An organic radical with 14 nuclei, in a field

An electron spin 1/2 has H = 100 Sᶻ + Σ A S·I (model values, MHz) with 1 × ¹⁴N (I = 1, A = 24), 6 × ¹H (I = 1/2, A = 20), 4 × ²H (I = 1, A = 5), 1 × ¹H (I = 1/2, A = −2) and 2 × ¹H (I = 1/2, A = −6). Bound the lowest energy E at M = Sᶻ + Σ Iᶻ = −4, 0 and 3.

Bounds are rounded outwards (lower ones down, upper ones up), and the pieces' minima and the coefficients in Hψ/ψ are rounded down. Gains and percentages come from the printed bounds.

A star of bonds has no sign problem, so by Perron–Frobenius each group's total spin K is maximal in the lowest state, K = (1, 3, 4, 1/2, 1). Give each a piece A S·K + βSᶻ − μm, with m = Sᶻ + Kᶻ. These sum to H − μM if Σβ = 100 + 4μ, and then E ≥ μM + the sum of their minima. Their lower Breit–Rabi levels are −A/4 − μm − ½√(A²(K+½)² + 2Aβm + β²), or AK/2 ± β/2 − μm in the stretched states m = ±(K+½). With μ = 0, β = (51, 40, 9, 0, 0) gives E ≥ −41.781 − 56.235 − 16.269 − 0.500 − 3.000 = −117.785 at every M.

Barta's bound is E ≥ min Hψ/ψ for any ψ > 0, with the off-diagonal elements made negative. View a group as 2K qubits with n up, and take ψ = Π zⁿ. To the diagonal energy, flip-flops add −Σ|A|z(2K − n)/2 with the electron up, and −Σ|A|n/(2z) with it down.

M = −4. The basis state Sᶻ = −1/2, Kᶻ = (1, 1, −4, −1/2, −1) gives E ≤ −(100 + 24×1 + 20×1 − 5×4 + 2×1/2 + 6×1)/2 = −65.5. With μ = −5.6 the minima are:
  A = 24, β = 18.8, at m = 1/2: −6 + 2.8 − ½√(36² + 451.2 + 18.8²) ≥ −26.117
  A = 20, β = 47.2, at m = 1/2: −5 + 2.8 − ½√(70² + 944 + 47.2²) ≥ −47.122
  A = 5, β = 27.5, at m = −7/2: −1.25 − 19.6 − ½√(22.5² − 962.5 + 27.5²) ≥ −29.511
  A = −2, β = −6.4, at m = −1 (stretched): −0.5 + 3.2 − 5.6 ≥ −2.900
  A = −6, β = −9.5, at m = −3/2 (stretched): −3 + 4.75 − 8.4 ≥ −6.650
So E ≥ −26.117 − 47.122 − 29.511 − 2.900 − 6.650 + 22.4 = −89.9. With z = (1.5, 1.2, 0.16, 1, 1), Hψ/ψ is at least:
  electron up, Σn = 5: −116.7 + 30n₁ + 22n₂ + 2.9n₃, least at (0, 0, 2, 1, 2): −110.9
  electron down, Σn = 6: −1.5 − 20n₁ − 18.334n₂ − 18.125n₃, least at (2, 4, 0, 0, 0): −114.836
So E ≥ −114.836 by Barta. Diagonalizing 144 states certifies [−80.7058, −80.7057], with ⟨Kᶻ⟩ ≈ (0.52, 1.11, −3.78, −0.50, −0.98).

M = 0. The basis state Sᶻ = −1/2, Kᶻ = (1, 3, −2, −1/2, −1) gives E ≤ −(100 + 24×1 + 20×3 − 5×2 + 2×1/2 + 6×1)/2 = −90.5. With μ = −2.8 the minima are:
  A = 24, β = 35.3, at m = 1/2: −6 + 1.4 − ½√(36² + 847.2 + 35.3²) ≥ −33.709
  A = 20, β = 24.1, at m = 5/2: −5 + 7 − ½√(70² + 2410 + 24.1²) ≥ −42.416
  A = 5, β = 38.6, at m = −5/2: −1.25 − 7 − ½√(22.5² − 965 + 38.6²) ≥ −24.307
  A = −2, β = −3.5, at m = −1 (stretched): −0.5 + 1.75 − 2.8 ≥ −1.550
  A = −6, β = −5.7, at m = −1/2: 1.5 − 1.4 − ½√(9² − 34.2 + 5.7²) ≥ −4.353
So E ≥ −33.709 − 42.416 − 24.307 − 1.550 − 4.353 = −106.335. With z = (1.7, 1.7, 1.7, 1, 1), Hψ/ψ is at least:
  electron up, Σn = 9: −182.3 + 32.4n₁ + 27n₂ + 6.75n₃, least at (0, 0, 6, 1, 2): −141.8
  electron down, Σn = 10: −1.5 − 19.059n₁ − 15.883n₂ − 3.971n₃, least at (2, 6, 2, 0, 0): −142.858
So E ≥ −142.858 by Barta. Diagonalizing 240 states certifies [−96.965, −96.964], with ⟨Kᶻ⟩ ≈ (0.93, 2.78, −1.77, −0.50, −0.98).

M = 3. The basis state Sᶻ = −1/2, Kᶻ = (1, 3, 1, −1/2, −1) gives E ≤ −(100 + 24×1 + 20×3 + 5×1 + 2×1/2 + 6×1)/2 = −98. With μ = −2 the minima are:
  A = 24, β = 40.7, at m = 1/2: −6 + 1 − ½√(36² + 976.8 + 40.7²) ≥ −36.343
  A = 20, β = 26.1, at m = 5/2: −5 + 5 − ½√(70² + 2610 + 26.1²) ≥ −45.253
  A = 5, β = 32.2, at m = 1/2: −1.25 + 1 − ½√(22.5² + 161 + 32.2²) ≥ −20.891
  A = −2, β = −2.6, at m = −1 (stretched): −0.5 + 1.3 − 2 ≥ −1.200
  A = −6, β = −4.4, at m = −3/2 (stretched): −3 + 2.2 − 3 ≥ −3.800
So E ≥ −36.343 − 45.253 − 20.891 − 1.200 − 3.800 − 6 = −113.487. With z = (2, 2.3, 12, 1, 1), Hψ/ψ is at least:
  electron up, Σn = 12: −431.5 + 36n₁ + 33n₂ + 32.5n₃, least at (0, 1, 8, 1, 2): −138.5
  electron down, Σn = 13: −1.5 − 18n₁ − 14.348n₂ − 2.709n₃, least at (2, 6, 5, 0, 0): −137.133
So E ≥ −138.5 by Barta. Diagonalizing 179 states certifies [−103.978, −103.977], with ⟨Kᶻ⟩ ≈ (0.95, 2.86, 1.13, −0.50, −0.99).

Each bound's distance from the upper end of E's enclosure, relative to that end's gain below the basis state. The last two bounds optimize a log ψ that is quadratic in the n's:
M | gain | pieces | Barta | quadratic, lower | quadratic, upper
−4 | 15.2057 | 60% | 224% | −81.05 (2.3%) | −80.7024 (0.022%)
0 | 6.464 | 145% | 710% | −99.72 (43%) | −96.874 (1.4%)
3 | 5.977 | 159% | 578% | −106.22 (38%) | −103.941 (0.60%)